Boundary terms in a cluster bound for the infinite-U Hubbard model on a chain with triangles, hexagons and four sites per cell at n = 1/2

Spin-½ electrons move on an infinite one-dimensional lattice with sites A, B, C and D in each cell, and the operators c are projected so that no site is doubly occupied. Each cell's bonds, with the far end's cell offset in brackets, are of four types:
  α: A–B
  β: B–C, B–D
  γ: C–D
  δ: A–C(1), D–A(1)
Each site has three bonds.

  H = −Σ_bonds t T_ij,

with T_ij = Σ_σ (c†_iσ c_jσ + h.c.) and n_i = n_i↑ + n_i↓. Here t = 1. There are n = 1/2 electrons per site, or 2 per cell, and e is the ground-state energy per site.

Take the cluster A0 B0 C0 D0 A1, with sites numbered 1 to 5 in that order. Sites are named by position, so B1 is site B of cell 1. Which equalities between the means of equivalent operators raise its lower bound on e most, once the weights of H's own terms are optimized?

Bounds are rounded outwards (lower ones down, upper ones up). Gaps and percentages come from the printed numbers.

Averaging a ground state over the lattice's symmetries keeps its energy and gives equivalent terms equal means. The equivalent sites are C ~ D. So if a cluster operator h has the same total coefficient, for each type of term, as one cell of H − μ Σ n_i, then 4e − 2μ = ⟨h⟩, which is at least the lowest level λ of h over all sectors of particle number and Sᶻ. Each bound has its own best μ, and a cluster's means refer to a mixture of the lowest states of h with the right density. The cluster has the bonds α 12, β 23 24, γ 34, δ 45. Equal weights give
  h = −(T_12 + T_23 + T_24 + T_34) − 2 T_45 − μ[0.5(n_1 + n_5) + (n_2 + n_3 + n_4)],
and e ≥ −0.9845 at μ ≈ 0.05. The largest sector has 30 states. Some of the means that should agree are (uncertified)
  T_23 0.674, T_24 0.431;
  n_1 0.510, n_5 0.490.
The optimized weights, at μ = 0.06, round to
  h = −T_12 − 0.39 T_23 − 1.61 T_24 − T_34 − 2 T_45 − 0.01 n_1 − 0.05 n_5 − 0.06 n_2 − 0.04 n_3 − 0.08 n_4.
With 0, 1, 2, … electrons the lowest levels are about 0.00, −2.98, −3.982, −3.984, −3.09, −0.24. The proved minimum gives e ≥ [−3.9845 + 0.06 × 2]/4 ≥ −0.9662. A separate certificate, not shown, has less rounded coefficients, and its own minimum over all particle numbers gives −0.9659.

Upper bounds come from trial states. Uncorrelated sites, filled at random, have energy 0. A Fermi sea with one fixed spin direction on each site (a net spin of 0.25 per site) gives e ≤ −0.7523. Matrix-product states of bond dimension 16, 40 and 100 give e ≤ −0.7955, −0.8121 and −0.8171. A gap is the distance from a lower bound to −0.8171, relative to the energy 0.8171 gained over the uncorrelated sites.

If operators F and G are equivalent in the lattice, a multiple of F − G may be added to h, and the best one forces ⟨F⟩ = ⟨G⟩. We write S_i for the spin at i and S_ij = ½ c†_i σ c_j + h.c. (σ being the Pauli matrices). For the five types of operator whose means disagree most, among simple ones on up to three orbitals, imposing just the most violated relation gives
  S_3·S_14 − S_4·S_13, with mean 0.052: e ≥ −0.9615;
  S_3·S_24 − S_4·S_23, with mean 0.035: e ≥ −0.9636;
  n_4 T_13 − n_3 T_14, with mean 0.032: e ≥ −0.9658;
  n_3 S_1·S_4 − n_4 S_1·S_3, with mean 0.027: e ≥ −0.9655;
  S_2·S_14 − S_2·S_13, with mean 0.021: e ≥ −0.9652.
Each step below makes such trials and keeps the best, reoptimizing all coefficients. An arrow is a translation, and ~ another symmetry.
step | F | G | their sites | ⟨F⟩, ⟨G⟩ before | both after | lower bound | its rise as a share of the starting gap
1 | S_3·S_14 | S_4·S_13 | C0 A0 D0 ~ D0 A0 C0 | −0.031, −0.083 | −0.064 | −0.9615 | 3.0%
2 | n_3 S_2·S_4 | n_4 S_2·S_3 | C0 B0 D0 ~ D0 B0 C0 | 0.013, −0.025 | 0.000 | −0.9584 | 2.1%
3 | T_14 | T_13 | A0 D0 ~ A0 C0 | 0.232, 0.078 | 0.262 | −0.9546 | 2.6%
4 | S_2·S_3 | S_2·S_4 | B0 C0 ~ B0 D0 | −0.092, −0.111 | −0.090 | −0.9529 | 1.1%
5 | S_2·S_14 | S_2·S_13 | B0 A0 D0 ~ B0 A0 C0 | −0.106, −0.131 | −0.107 | −0.9517 | 0.8%
6 | n_2 S_1·S_3 | n_2 S_1·S_4 | B0 A0 C0 ~ B0 A0 D0 | 0.001, −0.006 | −0.002 | −0.9508 | 0.6%
7 | n_3 S_1·S_4 | n_4 S_1·S_3 | C0 A0 D0 ~ D0 A0 C0 | −0.001, −0.014 | −0.008 | −0.9504 | 0.3%
8 | S_1·S_23 | S_1·S_24 | A0 B0 C0 ~ A0 B0 D0 | −0.032, −0.042 | −0.033 | −0.9499 | 0.3%
9 | n_1 n_2 n_3 | n_1 n_2 n_4 | A0 B0 C0 ~ A0 B0 D0 | 0.034, 0.029 | 0.031 | −0.9496 | 0.2%
10 | S_3·S_24 | S_4·S_23 | C0 B0 D0 ~ D0 B0 C0 | −0.152, −0.159 | −0.157 | −0.9490 | 0.4%
11 | n_2 n_4 | n_2 n_3 | B0 D0 ~ B0 C0 | 0.201, 0.197 | 0.200 | −0.9489 | 0.1%
12 | n_4 T_13 | n_3 T_14 | D0 A0 C0 ~ C0 A0 D0 | 0.073, 0.070 | 0.070 | −0.9488 | 0.1%

At step 2 the largest mismatch, 0.063 between S_4·S_12 and S_3·S_12, would have gained 0.0007, against 0.0031 for the one kept.

Optimizing the weights of H's terms imposes 3 relations and gives −0.9659. Whole families add to that:
family | more relations | lower bound | share of that gap closed
+ S_k·S_ij | 5 | −0.9559 | 6.7%
+ n_k T_ij | 5 | −0.9578 | 5.4%
+ n_k S_i·S_j | 5 | −0.9652 | 0.5%
+ n_i n_j | 2 | −0.9656 | 0.2%
+ n_k n_i n_j | 1 | −0.9658 | 0.1%
+ the families on up to two orbitals together | 5 | −0.9653 | 0.4%
+ the families on up to three orbitals together | 21 | −0.9484 | 12%
The single families' largest mismatches at the optimized weights are S_3·S_14 −0.031 against S_4·S_13 −0.083; n_4 T_13 0.102 against n_3 T_14 0.070; n_3 S_1·S_4 0.012 against n_4 S_1·S_3 −0.015; n_1 n_4 0.246 against n_1 n_3 0.234; n_1 n_2 n_4 0.034 against n_1 n_2 n_3 0.030.
The families S_i·S_j and T_ij, with three relations in all, gain next to nothing alone and have no row. The last row took 0.3 s from a warm start, and the twelve chosen relations reach 98% of its gain over their starting point.

The gap 0.1313 of the best bound splits among the terms of H by the difference of their uncertified means:
term | coefficient per site | mean in the bound | in the best trial state | part of the gap
T_ij on α bonds | −0.25 | 0.742 | 0.482 | 0.065
T_ij on β bonds | −0.5 | 0.501 | 0.588 | −0.044
T_ij on γ bonds | −0.25 | 0.504 | 0.584 | −0.020
T_ij on δ bonds | −0.5 | 0.773 | 0.514 | 0.130

Result: −0.9484 ≤ e ≤ −0.8171, a gap of 16%. The lower bound comes from adding the families on up to three orbitals together, by a separate certificate that is not shown. The best mean-field energy found, −0.7523, is too high by 0.0648 to 0.1961.